Order of two Bloch levels at T in an orthorhombic lattice with space group Pccm

A particle in the infinite continuum has H = −∇² + V, with

V = 0.2 C₁ − 0.2 C₂ − 0.2 C₃
C₁ = cos y
C₂ = sin x sin y cos z
C₃ = cos x cos 2z

The coordinates are the phases bᵢ·r of the cell's reciprocal basis, so ∇² = ∂x² + 1.5∂y² + 0.5∂z², with energies in units of ħ²b₁²/2m. Reciprocal vectors G = (h, j, l) have integer entries, and |G|² = h² + 1.5j² + 0.5l².

At Bloch vector k = (0, 1/2, 1/2), sector A is even under (x, y, z) → (−x, −y, z), and odd under (−x, y, −z + π). Sector B is odd under (−x, −y, −z) and (−x, −y, z). Bound their lowest levels, E_A and E_B, and Δ = E_B − E_A.

Bounds are rounded outwards (lower ones down, upper ones up), and each term in a sum's upper bound is rounded up. Percentages, and bounds on Δ for this V, come from the printed numbers.

Term by term V ≥ −(0.2×1 + 0.2×1 + 0.2×1) = −0.6, and subdividing the cell proves V ≥ v = −0.401.

Sector A has symmetrized waves of kinetic energy 0.5, 1.5, 1.5, …, of which twelve are needed.

function | kinetic energy t | mean square
f₁ = cos(y/2) cos(z/2) − cos(y/2) sin(z/2) | 0.5 | 1/2
f₂ = cos(x + y/2) cos(z/2) − cos(x − y/2) sin(z/2) | 1.5 | 1/2
f₃ = cos(x + y/2) sin(z/2) − cos(x − y/2) cos(z/2) | 1.5 | 1/2
f₄ = cos(x + y/2) cos(3z/2) + cos(x − y/2) sin(3z/2) | 2.5 | 1/2
f₅ = cos(x + y/2) sin(3z/2) + cos(x − y/2) cos(3z/2) | 2.5 | 1/2
f₆ = cos(3y/2) cos(z/2) − cos(3y/2) sin(z/2) | 3.5 | 1/2
f₇ = cos(x + 3y/2) cos(z/2) − cos(x − 3y/2) sin(z/2) | 4.5 | 1/2
f₈ = cos(x + 3y/2) sin(z/2) − cos(x − 3y/2) cos(z/2) | 4.5 | 1/2
f₉ = cos(x + y/2) cos(5z/2) − cos(x − y/2) sin(5z/2) | 4.5 | 1/2
f₁₀ = cos(x + y/2) sin(5z/2) − cos(x − y/2) cos(5z/2) | 4.5 | 1/2
f₁₁ = cos(x + 3y/2) cos(3z/2) + cos(x − 3y/2) sin(3z/2) | 5.5 | 1/2
f₁₂ = cos(x + 3y/2) sin(3z/2) + cos(x − 3y/2) cos(3z/2) | 5.5 | 1/2

C₁f₁ = (1/2) f₁ + (1/2) f₆
C₂f₁ = −(1/8) f₂ − (1/8) f₃ − (1/8) f₄ + (1/8) f₅ − (1/8) f₇ − (1/8) f₈ − (1/8) f₁₁ + (1/8) f₁₂
C₃f₁ = (1/4) f₄ + (1/4) f₅ + (1/4) f₉ − (1/4) f₁₀
Vf₁ = 0.1 f₁ + 0.025 f₂ + 0.025 f₃ − 0.025 f₄ − 0.075 f₅ + 0.1 f₆ + 0.025 f₇ + 0.025 f₈ − 0.05 f₉ + 0.05 f₁₀ + 0.025 f₁₁ − 0.025 f₁₂

So f₁ has energy θ = 0.5 + 0.1 = 0.6, and squared couplings (after normalization) w₂ = 0.025² = 0.000625, w₃ = 0.025² = 0.000625, w₄ = 0.025² = 0.000625, w₅ = 0.075² = 0.005625, w₆ = 0.1² = 0.01, w₇ = 0.025² = 0.000625, w₈ = 0.025² = 0.000625, w₉ = 0.05² = 0.0025, w₁₀ = 0.05² = 0.0025, w₁₁ = 0.025² = 0.000625 and w₁₂ = 0.025² = 0.000625. W = V − v is nonnegative with mean 0.501 in f₁, so Cauchy–Schwarz gives W ≥ |Wf₁⟩⟨Wf₁|/⟨f₁, Wf₁⟩ (Aronszajn). This rank-one term lifts the lowest level of −∇² + v from 0.099 to at least E, for any E between that and the next level, 1.099, at which Σ w/(t + v − E) ≤ 0.501²/(E − 0.099) − 0.501. At E = 0.587 the left side is 0.00125/0.512 + 0.00625/1.512 + 0.01/2.512 + 0.00625/3.512 + 0.00125/4.512 ≤ 0.0025 + 0.0042 + 0.0040 + 0.0018 + 0.0003 = 0.0128 and the right is at least 0.0133, so E_A ≥ 0.587. V averages 0 in f₆, so f₁ + u f₆ has energy (0.6 + 0.2 u + 3.5 u²)/(1 + u²), and u = −0.034 gives E_A ≤ 0.597.

Sector B starts at t = 0.5, 1.5, 1.5, …, of which twelve are needed.

function | t | mean square
g₁ = sin(y/2) cos(z/2) | 0.5 | 1/4
g₂ = sin(x + y/2) cos(z/2) | 1.5 | 1/4
g₃ = sin(x − y/2) cos(z/2) | 1.5 | 1/4
g₄ = sin(x + y/2) cos(3z/2) | 2.5 | 1/4
g₅ = sin(x − y/2) cos(3z/2) | 2.5 | 1/4
g₆ = sin(3y/2) cos(z/2) | 3.5 | 1/4
g₇ = sin(x + 3y/2) cos(z/2) | 4.5 | 1/4
g₈ = sin(x + y/2) cos(5z/2) | 4.5 | 1/4
g₉ = sin(x − y/2) cos(5z/2) | 4.5 | 1/4
g₁₀ = sin(x − 3y/2) cos(z/2) | 4.5 | 1/4
g₁₁ = sin(x + 3y/2) cos(3z/2) | 5.5 | 1/4
g₁₂ = sin(x − 3y/2) cos(3z/2) | 5.5 | 1/4

C₁g₁ = −(1/2) g₁ + (1/2) g₆
C₂g₁ = (1/8) g₂ + (1/8) g₃ + (1/8) g₄ + (1/8) g₅ − (1/8) g₇ − (1/8) g₁₀ − (1/8) g₁₁ − (1/8) g₁₂
C₃g₁ = (1/4) g₄ − (1/4) g₅ + (1/4) g₈ − (1/4) g₉
Vg₁ = −0.1 g₁ − 0.025 g₂ − 0.025 g₃ − 0.075 g₄ + 0.025 g₅ + 0.1 g₆ + 0.025 g₇ − 0.05 g₈ + 0.05 g₉ + 0.025 g₁₀ + 0.025 g₁₁ + 0.025 g₁₂

Here θ = 0.5 − 0.1 = 0.4, and w₂ = 0.025² = 0.000625, w₃ = 0.025² = 0.000625, w₄ = 0.075² = 0.005625, w₅ = 0.025² = 0.000625, w₆ = 0.1² = 0.01, w₇ = 0.025² = 0.000625, w₈ = 0.05² = 0.0025, w₉ = 0.05² = 0.0025, w₁₀ = 0.025² = 0.000625, w₁₁ = 0.025² = 0.000625 and w₁₂ = 0.025² = 0.000625. Now W has mean 0.301, and E = 0.389 lies between 0.099 and 1.099. The sum is 0.00125/0.71 + 0.00625/1.71 + 0.01/2.71 + 0.00625/3.71 + 0.00125/4.71 ≤ 0.0018 + 0.0037 + 0.0037 + 0.0017 + 0.0003 = 0.0112, against 0.301²/0.29 − 0.301 ≥ 0.0114, so E_B ≥ 0.389. V averages 0 in g₆, so g₁ + u g₆ has energy (0.4 + 0.2 u + 3.5 u²)/(1 + u²), and u = −0.032 gives E_B ≤ 0.397.

So far −0.208 ≤ Δ ≤ −0.19, which already puts B lower. Now let P project on a sector's n functions of least kinetic energy, listed above or not. Ritz's upper bound ignores the rest. Schur's lower bound keeps the couplings to them, but lowers V to −0.401 among them. Aronszajn's lowers W = V + 0.401 ≥ 0 to WP(PWP)⁻¹PW, and also bounds the second level, which Temple's inequality needs.

sector | n | Ritz (upper) | Schur | Aronszajn | Temple | (upper − best lower)/splitting | time
A | 1 | 0.600 | 0.587 | 0.587 | 0.549 | 6.5% | 5 ms
A | 4 | 0.5985 | 0.5882 | 0.5884 | 0.5683 | 5.1% | 5 ms
A | 15 | 0.59019 | 0.58992 | 0.58992 | 0.58866 | 0.14% | 6 ms
A | 35 | 0.5899454 | 0.5899435 | 0.5899435 | 0.5899225 | 0.00095% | 9 ms
B | 1 | 0.400 | 0.388 | 0.389 | 0.364 | 5.5% | 4 ms
B | 4 | 0.3990 | 0.3896 | 0.3899 | 0.3731 | 4.6% | 5 ms
B | 15 | 0.39119 | 0.39088 | 0.39088 | 0.38963 | 0.16% | 6 ms
B | 35 | 0.3909101 | 0.3909083 | 0.3909083 | 0.3908911 | 0.00090% | 9 ms

Hence −0.1990371 ≤ Δ ≤ −0.1990334, and B is lower. Among all the levels at this k (uncertified), E_A is shared by bands 3 and 4 and E_B is shared by bands 1 and 2.

First-order perturbation theory gives Δ = −0.2. Second order gives 0.6 − 0.00125/1 − 0.00625/2 − 0.01/3 − 0.00625/4 − 0.00125/5 ≈ 0.59048 for A, which is provably too high, by about 0.27% of |Δ|. For B it gives 0.4 − 0.00125/1 − 0.00625/2 − 0.01/3 − 0.00625/4 − 0.00125/5 ≈ 0.39048, which is provably too low, by about 0.22% of |Δ|.

With λV in place of V, second order predicts Δ ≈ −0.2 λ.

λ | predicted | certified Δ
−1 | 0.200 | [0.199, 0.200]
0.25 | −0.0500 | [−0.0500, −0.0499]
0.5 | −0.100 | [−0.0999, −0.0998]
1 | −0.200 | [−0.200, −0.199]
2 | −0.400 | [−0.392, −0.391]
4 | −0.800 | [−0.718, −0.717]